Smearing bounds for an electron gas in two bands

Point charges Z fill space on a rigid background of charge density −3/(4πr_s³), with Coulomb forces, in Hartree units. We bound the ground-state energy per particle, ε, at r_s = 0.3, 1.5, 15 and 40.

Species | Fixed share | Z | Principal masses | Statistics
A | 0.2 | 1 | 1, 1, 20 | Fermi, twelve flavours
B | 0.8 | 1 | 4, 4, 8 | Fermi, six flavours

Bounds are rounded outwards (lower ones down, upper ones up), and each species' trial energy is rounded up. Gaps come from the printed numbers.

Following Lieb and Narnhofer, smear each charge over a radius R, with a share Q(y) of it within yR. By Newton's theorem that lowers the repulsion, and with the self-energies Z²α/R added the electrostatic energy is positive. Here α = (1 + ∫₀¹Q²/y² dy)/2. The background costs ZβR²/(2r_s³) more, with β = ∫₀¹y² dQ. The best R = r_s∛(Zα/β) bounds the potential energy by −cZ^(5/3)/r_s, where c = (3/2)∛(α²β).

(a) The density ∝ (1 + 4y³)/y has Q = (5/13)y² + (8/13)y⁵, so Q²/y² = (25/169)y² + (80/169)y⁵ + (64/169)y⁸. Then 2α = 1 + 25/507 + 40/507 + 64/1521 = 1780/1521, and β = 5/26 + 40/91 = 115/182. So ∛(α/β) = 0.9747 and c ≤ 0.9005.

(b) The density ∝ (1 + 3y)(1 − y)²/y has Q = (30/11)y² + (20/11)y³ − (75/11)y⁴ + (36/11)y⁵, so Q²/y² = (900/121)y² + (1200/121)y³ − (4100/121)y⁴ − (840/121)y⁵ + (7065/121)y⁶ − (5400/121)y⁷ + (1296/121)y⁸. Then 2α = 1 + 300/121 + 300/121 − 820/121 − 140/121 + 7065/847 − 675/121 + 144/121 = 1675/847, and β = 15/11 + 12/11 − 50/11 + 180/77 = 19/77. So ∛(α/β) = 1.588 and c ≤ 0.9338.

(c) The density ∝ y(1 + 3y)(1 − y³) has Q = (70/93)y⁴ + (56/31)y⁵ − (40/93)y⁷ − (35/31)y⁸, so Q²/y² = (4900/8649)y⁶ + (7840/2883)y⁷ + (3136/961)y⁸ − (5600/8649)y⁹ − (9380/2883)y¹⁰ − (3920/961)y¹¹ + (1600/8649)y¹² + (2800/2883)y¹³ + (1225/961)y¹⁴. Then 2α = 1 + 700/8649 + 980/2883 + 3136/8649 − 560/8649 − 9380/31713 − 980/2883 + 1600/112437 + 200/2883 + 245/2883 = 1547960/1236807, and β = 140/279 + 40/31 − 280/837 − 28/31 = 464/837. So ∛(α/β) = 1.041 and c ≤ 0.9016.

The uniform ball has α = β = 3/5 and c = 9/10, the best of these. Ideal Fermi seas, with the masses' geometric mean, bound the kinetic energy by (0.2 × 0.042162 + 0.8 × 0.090835)/r_s² = 0.081100/r_s². From above, fermions take the best of a Fermi sea, a polarized one and a polarized determinant of Gaussians on a bcc lattice. The species are either mixed but independent, or apart in neutral domains, and the table has each one's energy per particle.

r_s | 0.3 | 1.5 | 15 | 40
ε ≥, (a) | −2.101 | −0.5643 | −0.05968 | −0.02247
ε ≥, (b) | −2.212 | −0.5865 | −0.06190 | −0.02330
ε ≥, (c) | −2.105 | −0.5651 | −0.05975 | −0.02249
ε ≥, uniform balls | −2.099 | −0.5640 | −0.05964 | −0.02245
A mixed | 0.057 (sea) | −0.0903 (polarized) | −0.02536 (crystal) | −0.01090 (crystal)
B mixed | 0.037 (sea) | −0.2208 (crystal) | −0.04487 (crystal) | −0.01836 (crystal)
ε ≤, mixed | 0.041 | −0.1947 | −0.04096 | −0.01686
A apart | 0.666 (sea) | −0.0860 (sea) | −0.03844 (crystal) | −0.01749 (crystal)
B apart | 0.124 (sea) | −0.2261 (polarized) | −0.04792 (crystal) | −0.01969 (crystal)
ε ≤, apart | 0.233 | −0.1980 | −0.04602 | −0.01925
best gap/(0.9/r_s) | 71% | 61% | 23% | 14%